Second-order bounds on the spin population of As in AsH₃⁺

AsH₃⁺ has three equal bonds from As, spaced evenly about the z axis at the polar angle ∠HAsz, one of them in the yz plane. It has As–H = 1.51 Å and ∠HAsz = 73°. Ĥ is the Coulomb Hamiltonian of 7 electrons (28 more are frozen) in 7 orbitals: 7a₁² 5e⁴ 8a₁¹ of Hartree–Fock (ROHF) in cc-pVDZ, and the 3 virtual combinations closest to the STO-3G space. Its rounded integrals define a finite-basis problem, not the continuum one. Energies are in Eh, with totals counted from E(ROHF) = −2235.583 Eh. The spin-averaged Fock levels are 7a₁ −1.113 (69% on As), 5e −0.804 (52% on H), 8a₁ −0.463 (93% on As), 9a₁ 0.052 (62% on H) and 6e 0.115 (53% on As). Percentages are uncertified weights of orbitals on sets of like atoms and, below, of vectors in excitations i → a of the ROHF determinant (only the largest are listed).

ψ is the lowest of 404 ²A′ states (in Cs), and A is the spin population of As, n↑ − n↓ on that atom for the largest S_z. Operators are projected on these states. Atomic orbitals are the valence STO-3G functions, projected on the active orbitals and Löwdin-orthogonalized. Enclose ⟨A⟩ in ψ with a width quadratic in the error of the trial states φ: configuration interaction truncated by excitation rank. A sharp floor under the second level may be used. Bounds are rounded outwards. Widths are taken from the printed bounds; other table entries, intermediate steps and diagnostics use unrounded values.

As exceptions, shares of the width and ratios quoted in the text come from the printed numbers. The bound s on the sine of φ's angle to ψ is rounded up.

The one-electron matrix of n↑ has the rounded eigenvalues 0 (×3), 1 (×4). Filling the unrounded ones from either end with 4 up spins and 3 down spins gives A₋ = −2 ≤ A ≤ A₊ = 4. The second ²A′ level (90% 5e → 8a₁), rounded down, is β = 0.170. A verified Cholesky factorization of Ĥ − β plus a rank-one term proves that only ψ lies below it (this step needs the whole matrix, and is not timed below). Let E and a be the means in φ, r = (Ĥ − E)φ, σ = ‖r‖ and f = (A − a)φ. By Temple and Eckart, the sine of φ's angle to ψ is at most s = σ/√(σ² + (β − E)²).

For x ⊥ φ, subtracting [Ĥ, |x⟩⟨φ| − |φ⟩⟨x|] from A leaves ⟨A⟩ unchanged since ψ is an eigenstate (the hypervirial theorem). In φ, the mean becomes a′ = a − 2⟨r, x⟩ and the spread ρ = ‖f − Kx‖, where K is Ĥ − E projected off φ. Splitting ψ along and across φ then puts ⟨A⟩ between a′ ∓ 2sρ + s²(A∓ − a′ ∓ 2σ‖x‖), and solving Kx ≈ f removes the term linear in s.

CISDTQ has E = −0.0468 and σ = 0.005880, so s = 0.005880/√(0.005880² + 0.2168²) ≈ 0.0272. It has a = 0.98357, ‖f‖ = 0.7778 and ⟨r, f⟩ = −9.46×10⁻⁶. On f, K has mean 0.45070 and root mean square 0.46958, so the best multiple is x = (0.45070/0.46958²) f = 2.04 f, with ρ = 0.7778×√(1 − (0.45070/0.46958)²) ≈ 0.218. With x minimizing ρ among m vectors f, Kf, …:
m | ms | ρ | ‖x‖ | a′ | 2sρ | lower | upper
0 | – | 0.778 | 0 | 0.98357 | 0.0422 | 0.939 | 1.028
1 | 1 | 0.218 | 1.59 | 0.98361 | 0.0118 | 0.969 | 0.998
2 | 4 | 0.0888 | 1.79 | 0.98363 | 0.00481 | 0.976 | 0.991
4 | 7 | 0.0295 | 1.85 | 0.98363 | 0.00160 | 0.9798 | 0.9875
8 | 10 | 0.00201 | 1.87 | 0.98362 | 0.000109 | 0.9812 | 0.9860
16 | 14 | 1.44×10⁻⁶ | 1.87 | 0.98362 | 7.79×10⁻⁸ | 0.9814 | 0.9859

At m = 8 the bounds are 0.98362 − 0.000109 − 0.000735×(2.984 + 0.022) and 0.98362 + 0.000109 + 0.000735×(3.016 + 0.022). The two terms in ρ are then 4.5% of the width, against 95% at m = 0. The last x is 53% 5e → 6e, 22% 8a₁ → 9a₁ and 15% 7a₁ → 9a₁, and its largest contributions to a′ − a are −4.9×10⁻⁵ (5e⁴ 8a₁ → 9a₁ 6e⁴), 3.2×10⁻⁵ (7a₁² 5e³ → 9a₁² 6e³) and 2.5×10⁻⁵ (7a₁ 5e³ 8a₁ → 9a₁² 6e³).

Diagonalization gives 0.9836, from which these errors are counted. Each row uses the first m within 15% of its best width, and the last column divides its width by 0.0532, the distance from ROHF's 0.9304 to the uncertified true 0.9836 (A₋ or A₊ marks a bound no better than that):
φ | dimension | σ | s | error of a | of the last a′ | width at m = 0 | m used | lower | upper | relative width
ROHF | 1 | 0.235 | 0.810 | −0.053 | 0.0018 | 6.0 | 1 | A₋ | 3.9 | 110
CIS | 15 | 0.235 | 0.810 | −0.013 | 0.00061 | 6.0 | 1 | −1.9 | 3.9 | 110
CISD | 89 | 0.0551 | 0.248 | −0.0054 | −0.00012 | 1.2 | 4 | 0.76 | 1.20 | 8.3
CISDT | 239 | 0.0471 | 0.214 | −0.00075 | −1.1×10⁻⁵ | 0.95 | 4 | 0.82 | 1.15 | 6.2
CISDTQ | 361 | 0.00588 | 0.0272 | −4.5×10⁻⁵ | −1.8×10⁻⁷ | 0.089 | 8 | 0.9812 | 0.9860 | 0.090
CISDTQ5 | 399 | 0.00389 | 0.0180 | −7.6×10⁻⁶ | −1.1×10⁻⁷ | 0.059 | 8 | 0.9825 | 0.9847 | 0.041

From CIS to CISDTQ5, s falls 45-fold, the plain width 100-fold and the corrected one 2600-fold. The ROHF value, 0.93036, is first excluded by CISDTQ, and CISDTQ5 proves that correlation in this space raises ⟨A⟩ by 0.0521 to 0.0544. ⟨A⟩ is positive, as CISD is the first to prove. Of the uncertified shift, 0.0532, changes of spin occupation (chiefly 7a₁ +0.002, 5e +0.003, 8a₁ −0.010 and 6e +0.004) supply −0.0040. The other 0.0572 is off-diagonal, A_pq times the spin density matrix, with its largest terms from 5e–6e (4×0.499×0.0199 ≈ 0.040) and 7a₁–9a₁ (2×0.438×0.0154 ≈ 0.013).

Changing As–H from 1.51 Å, with new orbitals, CISDTQ5 gives:
As–H | ROHF | range | s | m | ρ | a′ | lower | upper
1.30 Å | 0.961 | [−2, 4] | 0.0090 | 8 | 0.00057 | 1.02544 | 1.02518 | 1.02569
1.80 Å | 0.874 | [−2, 4] | 0.051 | 8 | 0.0034 | 0.880 | 0.872 | 0.889
2.00 Å | 0.828 | [−2, 4] | 0.11 | 8 | 0.0057 | 0.769 | 0.736 | 0.807
2.40 Å | 0.743 | [−2, 4] | 0.40 | 8 | 0.026 | 0.5 | 0.0 | 1.2

So ⟨A⟩ falls at each step up to 2.00 Å.